The mixture A₂B in a three-dimensional trap, with Coulomb forces

Two bosons A of mass 1 and one particle B of mass 4 move in ℝ³, each with p²/2m + ½mx² (ħ = ω = 1). A pair at distance r has V = 4.5/r for AA and V = 3/r for AB. E is the ground-state energy.

Bounds, including those on the pairs' levels, are rounded outwards (lower ones down, upper ones up). The gap and its percentage come from the printed numbers.

The total mass is 2 + 4 = 6. Post's identity makes H − 3/2 a sum of pair terms ½wp² + ½kr² + V, with k = mm′/6 and w = (m + m′)²/(6mm′). Bazley's projection certifies their levels.
pair | number | k | w | √(wk) | first order | level ≥
AA | 1 | 1/6 | 2/3 | 0.3333 | 0.5000 + 3.5905 | 2.5463
AB | 2 | 2/3 | 25/24 | 0.8333 | 1.2500 + 3.0278 | 3.4901
So E ≥ 1.5 + 2.5463 + 2 × 3.4901 = 11.0265.

The internal kinetic energy of A₂ can be reshared, since any normalized mix of pᵢ − P/N, pⱼ − P′/N′ and two species' relative momentum is conjugate to r, with P and P′ their total momenta. A share s from N bosons of total mass M gives like pairs w = 4s/M, and n unlike pairs √w = Σ√(s(N − 1)²/Mn) + √((M + M′)²/6MM′n). A gives 0.3 (was 1/3) to AA and 0.7 (was 2/3) to AB (0.34 s to optimize).
pair | w, rounded down | √(wk) | first order | level ≥
AA | 0.3 × 2 ≥ 0.60000 | 0.3162 | 0.4743 + 3.6863 | 2.5307
AB | [√(0.7 × 1/4) + √(3/8)]² ≥ 1.0623 | 0.8415 | 1.2623 + 3.0129 | 3.4982
Now E ≥ 1.5 + 2.5307 + 2 × 3.4982 = 11.0271.

From above take exp(−½Σar²), with a = −0.025 for AA and 0.37 for AB. A pair has ⟨r²⟩ = (3/2)R and ⟨1/r⟩ = 2/√(πR), where R is its resistance in a network of conductances a. Modes within A have stiffness −2 × 0.025 + 1 × 0.37 = 0.32. Energies are rounded up.
pair | R | (3/4)a(1/m + 1/m′) | (3/4)kR | ⟨V⟩ | all such pairs
AA | 2/0.32 ≈ 6.250 | −0.0375 | 0.7813 | 2.0311 | 2.7749
AB | (1/2)/0.32 + 1/0.7400 ≈ 2.914 | 0.3469 | 1.4570 | 1.9831 | 7.5740
With the centre of mass, E ≤ 11.8489.

So 11.0271 ≤ E ≤ 11.8489. The gap 0.8218 is 14% of the trial state's Σ|⟨V⟩| = 6.00, and resharing gained little. Gaussians of the unrounded widths overshoot the reshared levels by totals of 0.3537 for AA and 0.4307 for AB, leaving 0.0374 for the trial state's extra kinetic energy and rounding.

Scaling every V gives:
V for AB | A's share to AB | Post | reshared | upper
0.6/r | 0.75 | 6.200 | 6.204 | 6.288
12/r | 0.68 | 22.672 | 22.672 | 26.001